The order of the low levels of LiHe₃⁷⁺ (line with spacings R, 2R and R, R = 1 bohr)

Two electrons move in the continuum around fixed nuclei: Li, He(1), He(2) and He(3) lie on a line in that order, with spacings R, 2R and R, where R = 1. In atomic units Ĥ = h₁ + h₂ + 1/r₁₂, with h = −∇²/2 − 3/r_Li − 2/r_He(1) − 2/r_He(2) − 2/r_He(3). Energies omit the nuclear repulsion, 4/1 + 6/1 + 4/2 + 4/3 + 6/3 + 6/4 ≈ 16.833. The point group is C∞v, of whose rotations about the z axis only multiples of 45° are used to sort the states. Levels are numbered 1¹Σ⁺, 2¹Σ⁺, … in each sector. How much of their order can be proved?

Bounds are rounded outwards (lower ones down, upper ones up). Gaps come from the printed numbers.

The states of h below −2.4 are counted by the eigenvalues above 1 of its Birman–Schwinger kernel. Expanding that in 1540 Sturmians, with a bound on the rest, shows that eigenvalue number 17 is at most 0.97, so there are only 16: 8×σ + 3×π + δ. Gaussian orbitals |i⟩ approximate those, and 3×π + 4×σ more allow for correlation. Bounds on their residuals prove h ≥ Σ eᵢ|i⟩⟨i| − 2.4(1 − P), where P projects on all 26. These are the main ones used below, with their radius about the centre of charge, their mean inverse distance from each kind of centre (which shows where they sit) and their e:

orbital | √⟨r²⟩ | ⟨1/r_Li⟩ | ⟨1/r_He(1)⟩ | ⟨1/r_He(2)⟩ | ⟨1/r_He(3)⟩ | e
1σ | 1.68 | 2.71 | 1.33 | 0.36 | 0.27 | −7.899
2σ | 1.68 | 0.35 | 0.51 | 1.87 | 1.38 | −6.172
3σ | 1.34 | 1.33 | 1.91 | 0.55 | 0.44 | −5.682
4σ | 1.96 | 0.38 | 0.56 | 1.21 | 1.57 | −4.424
1π | 1.7 | 0.83 | 0.89 | 0.44 | 0.32 | −3.908

Without repulsion a configuration has its bare energy, the sum of its e. A state with an electron outside P is only known to lie above −7.899 − 2.4 = −10.299, a ceiling on every bound from these orbitals. Bazley's projection restores part of the repulsion: by Cauchy–Schwarz, 1/r₁₂ is at least the operator that is (Q r₁₂ Q)⁻¹ on a set Q of configurations and 0 elsewhere, so that replacement lowers every level. Here Q holds all 676 products, and the true Ĥ in the same space gives upper bounds (22 s). Each gap is relative to the level's distance below the one-electron ion at −7.896.

level | leading configuration (uncertified) | its bare energy | lower | upper | gap
1¹Σ⁺ | (1σ)² 95% | −7.899 − 7.899 = −15.798 | −14.355 | −14.230 | 2.0%
1³Σ⁺ | 1σ 2σ 98% | −7.899 − 6.172 = −14.071 | −13.733 | −13.724 | 0.15%
2¹Σ⁺ | 1σ 2σ 96% | −7.899 − 6.172 = −14.071 | −13.727 | −13.717 | 0.17%
2³Σ⁺ | 1σ 3σ 96% | −7.899 − 5.682 = −13.581 | −12.774 | −12.747 | 0.56%
3¹Σ⁺ | 1σ 3σ 72% | −7.899 − 5.682 = −13.581 | −12.433 | −12.318 | 2.6%
3³Σ⁺ | 1σ 4σ 97% | −7.899 − 4.424 = −12.323 | −11.953 | −11.939 | 0.35%
4¹Σ⁺ | 1σ 4σ 76% | −7.899 − 4.424 = −12.323 | −11.890 | −11.831 | 1.5%
5¹Σ⁺ | 2σ 3σ 60% | −6.172 − 5.682 = −11.854 | −11.507 | −11.480 | 0.75%
4³Σ⁺ | 2σ 3σ 99% | −6.172 − 5.682 = −11.854 | −11.431 | −11.419 | 0.34%
1³Π | 1σ 1π 79% | −7.899 − 3.908 = −11.807 | −11.152 | −11.135 | 0.52%

The same calculation puts every other level at −11.116 or above, so exactly 5·1 + 4·3 + 1·6 = 23 states lie lower, counting each level's spin and spatial degeneracy. The proved order is 1¹Σ⁺ < {1³Σ⁺, 2¹Σ⁺} < 2³Σ⁺ < 3¹Σ⁺ < 3³Σ⁺ < 4¹Σ⁺ < 5¹Σ⁺ < 4³Σ⁺ < 1³Π, with overlapping enclosures in braces.

Separate Temple–Lehmann bounds with correlated Gaussians narrow 1¹Σ⁺ to [−14.240580, −14.240261], 1³Σ⁺ to [−13.725595, −13.725118], 2¹Σ⁺ to [−13.7193, −13.7178] and 1³Π to [−11.14365, −11.13846]. That sharpens the order to 1¹Σ⁺ < 1³Σ⁺ < 2¹Σ⁺ < 2³Σ⁺ < 3¹Σ⁺ < 3³Σ⁺ < 4¹Σ⁺ < 5¹Σ⁺ < 4³Σ⁺ < 1³Π.

Where one configuration makes up at least half of both a triplet and a singlet of the same symmetry, the best of these enclosures test Hund's rule. The means are those of the pure configuration in each spin:

configuration | levels | ⟨r₁₂⟩ | ⟨1/r₁₂⟩ | singlet − triplet | lower level
1σ 2σ | 1³Σ⁺, 2¹Σ⁺ | 3.08, 3.06 | 0.355, 0.379 | [0.005818, 0.007795] | triplet
1σ 3σ | 2³Σ⁺, 3¹Σ⁺ | 1.44, 1.15 | 0.848, 1.39 | [0.314, 0.456] | triplet
1σ 4σ | 3³Σ⁺, 4¹Σ⁺ | 3.19, 3.18 | 0.374, 0.411 | [0.049, 0.122] | triplet
2σ 3σ | 4³Σ⁺, 5¹Σ⁺ | 2.58, 2.27 | 0.434, 0.607 | [−0.088, −0.049] | singlet